Free energy of the spin-½ transverse-field Ising antiferromagnet on the square lattice with axial second neighbours at T = 3

The infinite square lattice with axial second neighbours has a site at each integer (x,y). Sites that differ by (1,0) or (0,1) share a bond of type 1, and those that differ by (2,0) share a bond of type 2. Each site has Pauli matrices X, Y, Z, and H is the sum of XᵢXⱼ over bonds of type 1, (1/2) XᵢXⱼ over bonds of type 2 and −(1/2) Zᵢ over sites. Bound f = −T ln tr e^(−H/T) per site.

Bounds are rounded outwards (lower ones down, upper ones up). Gaps and their scale Δ come from the printed numbers, and Δ is rounded up.

Cover the lattice with copies of a tile of N sites. The product of their Gibbs states gives Nf ≤ −T ln tr e^(−H_tile/T) + ⟨cut bonds⟩ (Gibbs–Bogoliubov). For a lower bound, put bonds related by H's symmetries in one class, and divide each coupling in the tile by the share of its class that the tiles keep. H is then the mean of that tiling's symmetric images, and as f is concave in H, Nf is at least the scaled tile's free energy.

The tile 1 = (0,0), 2 = (0,1), repeated by (1,0) and (0,2), has these levels.
even number of ↓: on ↑↑, ↓↓, [−1, 1; 1, 1] gives −√2, √2
odd number of ↓: on ↑↓, ↓↑, [0, 1; 1, 0] gives −1, 1
The trace is e^(0.47140) + e^(1/3) + e^(−1/3) + e^(−0.4714) ≈ 4.3385, and the cut bonds average zero, so f ≤ −2.2012. It lacks a class of bond, and so gives no lower bound.

The tile 1 = (−1,0), 2 = (0,0), 3 = (1,0), repeated by (3,0) and (0,1), has these levels.
even number of ↓: on ↑↑↑, ↑↓↓, ↓↑↓, ↓↓↑, [−3/2, 1, 1/2, 1; 1, 1/2, 1, 1/2; 1/2, 1, 1/2, 1; 1, 1/2, 1, 1/2] gives −2.145, −0.524, 0, 2.669
odd number of ↓: on ↑↑↓, ↑↓↑, ↓↑↑, ↓↓↓, [−1/2, 1, 1/2, 1; 1, −1/2, 1, 1/2; 1/2, 1, −1/2, 1; 1, 1/2, 1, 3/2] gives (1 − √21)/2, −1, 0, (1 + √21)/2
With them unrounded, the trace is e^(0.715) + e^(0.597) + e^(1/3) + e^(0.175) + 2 + e^(−0.890) + e^(−0.930) ≈ 9.253, so f ≤ −2.2249.

The tile 1 = (0,−1), 2 = (1,−1), 3 = (0,0), 4 = (1,0), repeated by (2,0) and (0,2), has these levels.
even number of ↓: the characteristic polynomial has the factor E⁴ − 20E² + 32, and the levels are −4.272, −1.324, 0 (×4), 1.324, 4.272
odd number of ↓: −2 − √5, −1 (×2), 2 − √5, −2 + √5, 1 (×2), 2 + √5
With them unrounded, the trace is e^(1.42) + e^(1.41) + e^(0.44) + 2e^(1/3) + e^(0.08) + … ≈ 21.17, so f ≤ −2.2894.

These are the bounds from the tiles found to keep the most squared coupling, with times that leave out that search.
N | bonds kept | f ≥ | f ≤ | time
2 | 1 of 6 | – | −2.2012 | <0.01 s
3 | 3 of 9 | – | −2.2249 | <0.01 s
4 | 4 of 12 | – | −2.2894 | <0.01 s
5 | 6 of 15 | −2.8512 | −2.2850 | 0.01 s
6 | 9 of 18 | −2.7171 | −2.3129 | 0.02 s
8 | 14 of 24 | −2.6914 | −2.3274 | 0.05 s
9 | 15 of 27 | −2.6423 | −2.3427 | 0.1 s
10 | 19 of 30 | −2.6686 | −2.3357 | 0.6 s

Now order the sites by y, then x. Give each a shield, a few earlier sites, and let h be its bonds to earlier sites plus its field. By strong subadditivity, f is at least the mean over sites of ⟨h⟩ − T[S(site and shield) − S(shield)]. Each term alone is at least −T ln λmax(R), where R is e^(−h/T) traced over the site.
(0,0) has the earlier neighbours (−1,0), (−2,0), (0,−1), and R has eigenvalues 2.056 (×4), 2.284 (×2), 2.767 (×2). Its shield then grows by (1,−1), (2,−1).
So −3 ln(2.767) gives f ≥ −3.06. The Markov entropy decomposition instead minimizes that mean over density matrices that agree wherever their images under H's symmetries overlap, with shields grown to k sites. Its gap to the best tiling's f ≤ −2.3427 is given relative to Δ = 0.432, the most that the best lower bound lets f lie below −T ln 2.
k | unknown averages | f ≥ | gap/Δ | time
3 | 63 | −2.6200 | 64% | 0.1 s
4 | 213 | −2.5338 | 44% | 0.4 s
5 | 529 | −2.5106 | 39% | 4 s

These are some uncertified averages in the density matrices that attain those bounds, with a dash where none of them holds the sites.
average | k = 3 | k = 4 | k = 5
⟨XX⟩ on (0,0), (1,0) | −0.447 | −0.125 | −0.263
⟨XX⟩ on (0,0), (0,1) | −0.450 | −0.414 | −0.399
⟨XX⟩ on (0,0), (2,0) | 0.103 | −0.410 | −0.203
⟨Z⟩ on (0,0) | 0.127 | 0.131 | 0.133
⟨XX⟩ on (0,0), (1,−1) | 0.979 | −0.117 | 0.204
⟨XX⟩ on (−1,0), (1,−1) | −0.432 | 0.975 | 0.261
⟨XX⟩ on (−2,0), (1,−1) | – | −0.134 | −0.980

For comparison, the high-temperature series −T ln 2 − (5/4)T⁻¹ + (1/2)T⁻² − (109/96)T⁻³ is no bound. It is set beside the bounds on f here.
T | k = 4 ≥ | tiles ≤ | series
12 | −8.454 | −8.386 | −8.419
6 | −4.415 | −4.293 | −4.359
3 | −2.534 | −2.342 | −2.483
3/2 | −1.795 | −1.527 | −1.987
3/4 | −1.595 | −1.298 | −3.989